Casimir inequalities for a spin-(1, ½, 3/2, 1) Heisenberg strip with four sites and four triangles per cell

Each cell n ∈ ℤ has spins aₙ, bₙ, cₙ and dₙ of lengths 1, ½, 3/2 and 1 (ħ = 1), and

H = Σₙ [aₙ·bₙ + bₙ·dₙ + aₙ·cₙ + cₙ·dₙ + aₙ·dₙ + bₙ·aₙ₊₁ + dₙ·bₙ₊₁ + dₙ·aₙ₊₁].

Bound the ground-state energy per cell, e, in exact rationals by adding angular momenta.

Bounds and percentage ranges are rounded outwards (lower ends down, upper ends up), but a fraction's decimal after ≈ is rounded to the nearest. The gap and percentages come from the printed bounds.

Averaged over n, let x = ⟨aₙ·bₙ + bₙ·dₙ⟩/2, y = ⟨aₙ·cₙ + cₙ·dₙ⟩/2, z = ⟨aₙ·dₙ⟩, u = ⟨bₙ·aₙ₊₁ + dₙ·bₙ₊₁⟩/2 and v = ⟨dₙ·aₙ₊₁⟩, so that e = 2x + 2y + z + 2u + v. A block here is two groups of spins, with one coupling inside each and one between them. The pairs in a group of total length A add up to [A(A + 1) − Σs(s + 1)]/2, and groups of lengths A ≥ B have a scalar product in [−B(A + 1), AB]. A block's lowest level, averaged over its images under the lattice's symmetries, is a linear inequality on the means, and a linear program combines these.

Single bonds give x ≥ −1, y ≥ −5/2, z ≥ −2, u ≥ −1 and v ≥ −2, so e ≥ −2 − 5 − 2 − 2 − 2 = −13.

Blocks of three spins:
- (d₁ + a₂ + b₂)² ≥ 3/4 (spin ½ or more) puts its three pairs' sum at or above (3/4 − 2×2 − 3/4)/2, so x + u + v ≥ −2 (the last optimum had −4).
- With d₁ + a₂ of length 0, 1 or 2, 4 b₂·(d₁ + a₂) + d₁·a₂ is at least 0 − 2 = −2, −4 − 1 = −5 or −6 + 1 = −5, so 4x + 4u + v ≥ −5 (was −10).
- (a₁ + c₁ + d₁)² ≥ 3/4 (spin ½ or more) puts its three pairs' sum at or above (3/4 − 2×2 − 15/4)/2, so 2y + z ≥ −7/2 (was −7).
Then e = (2/3)(x + u + v) + (1/3)(4x + 4u + v) + (2y + z) ≥ −4/3 − 5/3 − 7/2 = −13/2 = −6.5. An optimal point is x = −1/4, y = −5/4, z = −1, u = −3/4, v = −1. Such blocks of four, five or six gain nothing in x, y, z, u and v alone.

Bring in the uncoupled p = ⟨aₙ·aₙ₊₁ + dₙ·dₙ₊₁⟩/2 and q = ⟨dₙ·aₙ₊₂⟩, which must cancel in the end:
- With d₁ + a₂ + d₂ + a₃ of length 0, 1, 2, 3 or 4, 4 b₂·(d₁ + a₂ + d₂ + a₃) + d₁·a₂ + d₁·d₂ + d₁·a₃ + a₂·d₂ + a₂·a₃ + d₂·a₃ is at least −4, −7, −7, −6 or −4, so 8x + z + 8u + 2v + 2p + q ≥ −7.
- With d₁ + a₂ and d₂ + a₃ of lengths (0, 0), (0, 1), (0, 2), (1, 0), (1, 1), (1, 2), (2, 0), (2, 1) or (2, 2), −3 (d₁ + a₂)·(d₂ + a₃) + d₁·a₂ + 3 d₂·a₃ is at least −8, −5, 1, −7, −7, −4, −5, −8 or −8, so −3z + 4v − 6p − 3q ≥ −8.
Then e = (3/14)(8x + z + 8u + 2v + 2p + q) + (2/7)(x + u + v) + (2y + z) + (1/14)(−3z + 4v − 6p − 3q) ≥ −3/2 − 4/7 − 7/2 − 4/7 = −43/7 ≈ −6.1429. An optimal point is x = −53/84, y = −169/84, z = 11/21, u = −1/84, v = −19/14, p = 5/42, q = 2/21.

All two-group blocks of up to six among seven consecutive spins (ordered a₁, b₁, c₁, d₁, a₂, …), with 16 unknowns, give e ≥ −1421/242 ≈ −5.8719 from 8 inequalities, a separate certificate that is not printed. The uncoupled p and q were picked with hindsight, by trying subsets of the means in this program's certificate.

From above, take products of blocks in which two groups at full length are coupled to their least total spin. The projection theorem gives the moments, and a bond between blocks has their product. Periods of 1 and 2 cells were searched.
- Single spins, repeated every cell: point a₁, d₁ up and b₁, c₁ down. Then x = −1/2, y = −3/2, z = 1, u = −1/2 and v = 1, so e ≤ −3.
- Pairs, repeated every cell: couple c₁ with d₁ to total spin ½, pointing down, so that ⟨c₁·d₁⟩ = −5/2, ⟨cᶻ₁⟩ = −5/6 and ⟨dᶻ₁⟩ = 1/3; point a₁ up and b₁ down. Then x = (−1/2 − 1/6)/2 = −1/3, y = (−5/2 − 5/6)/2 = −5/3, z = 1/3, u = (−1/6 − 1/2)/2 = −1/3 and v = 1/3, so e ≤ −4.
- Up to four spins, repeated every cell: couple a₁ + d₁ (spin 2) with b₁ + c₁ (spin 2) to a singlet, so that, for example, ⟨a₁·b₁⟩ = −3/4 and ⟨a₁·c₁⟩ = −9/4. Then x = −3/4, y = −9/4, z = 1, u = 0 and v = 0, so e ≤ −5.

Numerically, weighted clusters of 9 spins certify e ≥ −5.441 (0.6 s for the best cluster tried), and a matrix-product state of bond dimension 32 certifies e ≤ −5.288 (2 s). The gap between the rational bounds −1421/242 (from all two-group blocks) and −5 is 0.872, about 16% of |e| ≈ 5.288. By the numerical bounds, the rational lower bound's own error is 49 to 67% of that gap.

The matrix-product state has x = −0.61051, y = −2.08887, z = 0.83224, u = −0.17938, v = −0.36368, p = 0.05048 and q = 0.08425 (uncertified). Its excess over −43/7 is the sum of each inequality's slack times its multiplier:

inequality | slack | multiplier | product
8x + z + 8u + 2v + 2p + q ≥ −7 | 0.97097 | 3/14 | 0.2081
x + u + v ≥ −2 | 0.84643 | 2/7 | 0.2418
2y + z ≥ −7/2 | 0.15450 | 1 | 0.1545
−3z + 4v − 6p − 3q ≥ −8 | 3.49293 | 1/14 | 0.2495

These products, from the rounded means, add up to 0.8539.

With coupling J on the v bonds, e = 2x + 2y + z + 2u + Jv. Keep to coupled pairs. Other blocks then matter too:
- b₂·(d₁ + a₂ + d₂ + a₃) ≥ −½×(4 + 1), so x + u ≥ −5/4.

J | optimal x, y, z, u, v | e ≥
0 to 1/2 | −1/2, −7/4, 0, −3/4, 0 | −6
1/2 to 2 | −1/4, −5/4, −1, −3/4, −1 | −11/2 − J
2 to 4 | −1/4, −5/4, −1, 1/4, −2 | −7/2 − 2J